Three Coulomb attractions of strengths 3, 3 and 2 between masses 1, 6 and 6

In the 3D continuum (ħ = 1), three particles with masses 1, 6 and 6 have
H = p₁²/2 + p₂²/12 + p₃²/12 − 3/r₁₂ − 3/r₁₃ − 2/r₂₃.
E is the bottom of the spectrum at zero total momentum, with no exchange symmetry imposed.

Final and intermediate bounds are rounded outwards (lower ones down, upper ones up), with their coefficients rounded in the safe direction and the minima after the result to the nearest. Gaps come from the printed bounds.

1. Pairs. If the momentum k is conjugate to a separation r, then ak² − g/r is a hydrogen atom, so at least −g²/(4a). A sum of such terms is at least the sum of their minima. If each particle splits its kinetic energy equally among its pairs, they get a = 7/24, 7/24, 1/12, and E ≥ −(2·9/(7/24) + 4/(1/12))/4 = −192/7 ≥ −27.43.

2. Pairs at zero total momentum. Each of these momenta is conjugate to its pair's separation, and is squared using p₁ + p₂ + p₃ = 0:
k₁₂ = 0.8p₁ − p₂/5, k₁₂² = 0.8p₁² + p₂²/5 − 0.16p₃²
k₁₃ = 0.8p₁ − p₃/5, k₁₃² = 0.8p₁² − 0.16p₂² + p₃²/5
k₂₃ = p₂/2 − p₃/2, k₂₃² = −p₁²/4 + p₂²/2 + p₃²/2
The kinetic energy is at least 0.333k₁₂² + 0.333k₁₃² + 0.14k₂₃², term by term:
p₁²: 0.8·0.333 + 0.8·0.333 − (1/4)·0.14 ≤ 1/2
p₂²: 0.2·0.333 − 0.16·0.333 + (1/2)·0.14 ≤ 1/12
p₃²: −0.16·0.333 + 0.2·0.333 + (1/2)·0.14 ≤ 1/12
So E ≥ −(2·9/0.333 + 4/0.14)/4 = −5350/259 ≥ −20.66.

3. Local energy. The positive ψ = exp(−18r₁₂/7 − 18r₁₃/7 − 6r₂₃) cancels every 1/r, and by Barta's inequality E is at least the least value of
Hψ/ψ = −27/7 − 27/7 − 6 − (324/49)·cos θ₁ − (18/7)·cos θ₂ − (18/7)·cos θ₃,
where θᵢ is the triangle's angle at i. With unit vectors eᵢ along the opposite sides, taken round the triangle, Σ wᵢ cos θᵢ = w₁w₂w₃(Σ 1/wᵢ² − |Σ eᵢ/wᵢ|²)/2. Dropping the square leaves ((324/49)·(18/7)/(18/7) + (324/49)·(18/7)/(18/7) + (18/7)·(18/7)/(324/49))/2 = 697/98. So E ≥ −20.83.

4. A trial state. Any state's mean energy bounds E from above. Put r₁₂ = x + y, r₁₃ = x + z, r₂₃ = y + z, with volume r₁₂r₁₃r₂₃ dx dy dz. For the weight exp(−αx − βy − γz), let Π = αβγ. In units of 1/Π³, the overlap (the integral of 1) is 2(α + β + γ)(αβ + αγ + βγ) − 4Π, and the integral of 1/r₁₂ is 2α²β² + (α + β + γ)Π. By parts, ψ = e^(−F) has ⟨p²⟩ = ⟨∇²F⟩/2. Take ψ = exp(−r₁₂ − r₁₃ − 5r₂₃/2).
ψ² has (α, β, γ) = (4, 7, 7), Π = 196 and overlap 2·18·105 − 4·196 = 2996. 1/r₁₂ gives 2·28² + 3528 = 5096, 1/r₁₃ gives 2·28² + 3528 = 5096 and 1/r₂₃ gives 2·49² + 3528 = 8330.
Then p₁² gives 5096 + 5096 = 10192, p₂² gives 5096 + (5/2)·8330 = 25921 and p₃² gives 5096 + (5/2)·8330 = 25921. The kinetic energy is (1/2)·10192 + (1/12)·25921 + (1/12)·25921 = 56497/6 and the net attraction is 3·5096 + 3·5096 + 2·8330 = 47236.
Multiplying the exponents by λ gives ⟨H⟩ ≤ 3.1430λ² − 15.766λ. At λ ≈ 2.508, E ≤ −15.766²/(4·3.1430) ≤ −19.77.

Result: −20.66 ≤ E ≤ −19.77. Relative to the trial state's total binding, 19.77, the gaps are 38.7% (equal shares), 4.5% (tuned shares) and 5.4% (local energy). A large basis gives −19.81 (uncertified), 0.85 above the lower bound and 0.04 below the upper.

In the trial state at λ = 2.508, ⟨p₁²⟩ ≈ 21.398, ⟨p₂²⟩ ≈ 54.421 and ⟨p₃²⟩ ≈ 54.421. The pair terms of step 2 then average:
12: 0.333·19.295 − 3·4.2659 ≈ −6.37, against the minimum −6.76
13: 0.333·19.295 − 3·4.2659 ≈ −6.37, against the minimum −6.76
23: 0.14·49.072 − 2·6.9732 ≈ −7.08, against the minimum −7.14

Second case. Three particles with masses 1, 6 and 6 have
H = p₁²/2 + p₂²/12 + p₃²/12 − 3/r₁₂ − 4/r₁₃ − 2/r₂₃.

1. Pairs. If each particle splits its kinetic energy equally among its pairs, they get a = 7/24, 7/24, 1/12, and E ≥ −(9/(7/24) + 16/(7/24) + 4/(1/12))/4 = −234/7 ≥ −33.43.

2. Pairs at zero total momentum.
k₁₂ = 3p₁/4 − p₂/4, k₁₂² = 3p₁²/4 + p₂²/4 − 3p₃²/16
k₁₃ = 0.8p₁ − p₃/5, k₁₃² = 0.8p₁² − 0.16p₂² + p₃²/5
k₂₃ = p₂/2 − p₃/2, k₂₃² = −p₁²/4 + p₂²/2 + p₃²/2
The kinetic energy is at least 0.309k₁₂² + 0.376k₁₃² + 0.132k₂₃², term by term:
p₁²: (3/4)·0.309 + 0.8·0.376 − (1/4)·0.132 ≤ 1/2
p₂²: (1/4)·0.309 − 0.16·0.376 + (1/2)·0.132 ≤ 1/12
p₃²: −(3/16)·0.309 + 0.2·0.376 + (1/2)·0.132 ≤ 1/12
So E ≥ −(9/0.309 + 16/0.376 + 4/0.132)/4 ≥ −25.50.

3. Local energy. The positive ψ = exp(−18r₁₂/7 − 24r₁₃/7 − 6r₂₃) cancels every 1/r, and by Barta's inequality E is at least the least value of
Hψ/ψ = −27/7 − 48/7 − 6 − (432/49)·cos θ₁ − (18/7)·cos θ₂ − (24/7)·cos θ₃,
where θᵢ is the triangle's angle at i. Dropping the square leaves ((432/49)·(24/7)/(18/7) + (432/49)·(18/7)/(24/7) + (24/7)·(18/7)/(432/49))/2 = 949/98. So E ≥ −26.40.

4. A trial state. Take ψ = exp(−3r₁₂/2 − 2r₁₃ − 4r₂₃).
ψ² has (α, β, γ) = (7, 11, 12), Π = 924 and overlap 2·30·293 − 4·924 = 13884. 1/r₁₂ gives 2·77² + 27720 = 39578, 1/r₁₃ gives 2·84² + 27720 = 41832 and 1/r₂₃ gives 2·132² + 27720 = 62568.
Then p₁² gives (3/2)·39578 + 2·41832 = 143031, p₂² gives (3/2)·39578 + 4·62568 = 309639 and p₃² gives 2·41832 + 4·62568 = 333936. The kinetic energy is (1/2)·143031 + (1/12)·309639 + (1/12)·333936 = 500587/4 and the net attraction is 3·39578 + 4·41832 + 2·62568 = 411198.
Multiplying the exponents by λ gives ⟨H⟩ ≤ 9.0138λ² − 29.616λ. At λ ≈ 1.643, E ≤ −29.616²/(4·9.0138) ≤ −24.32.

Result: −25.50 ≤ E ≤ −24.32. Relative to the trial state's total binding, 24.32, the gaps are 37.5% (equal shares), 4.9% (tuned shares) and 8.6% (local energy). A large basis gives −24.38 (uncertified).

In the trial state at λ = 1.643, ⟨p₁²⟩ ≈ 27.809, ⟨p₂²⟩ ≈ 60.203 and ⟨p₃²⟩ ≈ 64.927. The pair terms of step 2 then average:
12: 0.309·23.734 − 3·4.6836 ≈ −6.72, against the minimum −7.28
13: 0.376·25.600 − 4·4.9503 ≈ −10.18, against the minimum −10.64
23: 0.132·55.613 − 2·7.4042 ≈ −7.47, against the minimum −7.58

Third case. Three particles with masses 1, 6 and 6 have
H = p₁²/2 + p₂²/12 + p₃²/12 − 6/r₁₂ − 6/r₁₃ − 1/r₂₃.

1. Pairs. If each particle splits its kinetic energy equally among its pairs, they get a = 7/24, 7/24, 1/12, and E ≥ −(2·36/(7/24) + 1/(1/12))/4 = −453/7 ≥ −64.72.

2. Pairs at zero total momentum.
k₁₂ = 5p₁/8 − 3p₂/8, k₁₂² = 5p₁²/8 + 3p₂²/8 − 15p₃²/64
k₁₃ = 5p₁/8 − 3p₃/8, k₁₃² = 5p₁²/8 − 15p₂²/64 + 3p₃²/8
k₂₃ = p₂/2 − p₃/2, k₂₃² = −p₁²/4 + p₂²/2 + p₃²/2
The kinetic energy is at least 16k₁₂²/39 + 16k₁₃²/39 + 2k₂₃²/39, term by term:
p₁²: (5/8)(16/39) + (5/8)(16/39) − (1/4)(2/39) = 1/2
p₂²: (3/8)(16/39) − (15/64)(16/39) + (1/2)(2/39) = 1/12
p₃²: −(15/64)(16/39) + (3/8)(16/39) + (1/2)(2/39) = 1/12
So E ≥ −(2·36/(16/39) + 1/(2/39))/4 = −48.75.

3. Local energy. The positive ψ = exp(−36r₁₂/7 − 36r₁₃/7 − 3r₂₃) cancels every 1/r, and by Barta's inequality E is at least the least value of
Hψ/ψ = −108/7 − 108/7 − 3/2 − (1296/49)·cos θ₁ − (18/7)·cos θ₂ − (18/7)·cos θ₃,
where θᵢ is the triangle's angle at i. Dropping the square leaves ((1296/49)·(18/7)/(18/7) + (1296/49)·(18/7)/(18/7) + (18/7)·(18/7)/(1296/49))/2 = 10417/392. So E ≥ −58.94.

4. A trial state. Take ψ = exp(−r₁₂ − r₁₃ − 3r₂₃/2).
ψ² has (α, β, γ) = (4, 5, 5), Π = 100 and overlap 2·14·65 − 4·100 = 1420. 1/r₁₂ gives 2·20² + 1400 = 2200, 1/r₁₃ gives 2·20² + 1400 = 2200 and 1/r₂₃ gives 2·25² + 1400 = 2650.
Then p₁² gives 2200 + 2200 = 4400, p₂² gives 2200 + (3/2)·2650 = 6175 and p₃² gives 2200 + (3/2)·2650 = 6175. The kinetic energy is (1/2)·4400 + (1/12)·6175 + (1/12)·6175 = 19375/6 and the net attraction is 6·2200 + 6·2200 + 2650 = 29050.
Multiplying the exponents by λ gives ⟨H⟩ ≤ 2.2741λ² − 20.457λ. At λ ≈ 4.498, E ≤ −20.457²/(4·2.2741) ≤ −46.00.

Result: −48.75 ≤ E ≤ −46.00. Relative to the trial state's total binding, 46.00, the gaps are 40.7% (equal shares), 6.0% (tuned shares) and 28.1% (local energy). A large basis gives −46.46 (uncertified).

In the trial state at λ = 4.498, ⟨p₁²⟩ ≈ 62.691, ⟨p₂²⟩ ≈ 87.981 and ⟨p₃²⟩ ≈ 87.981. The pair terms of step 2 then average:
12: (16/39)·51.554 − 6·6.9687 ≈ −20.66, against the minimum −21.94
13: (16/39)·51.554 − 6·6.9687 ≈ −20.66, against the minimum −21.94
23: (2/39)·72.308 − 8.3942 ≈ −4.69, against the minimum −4.87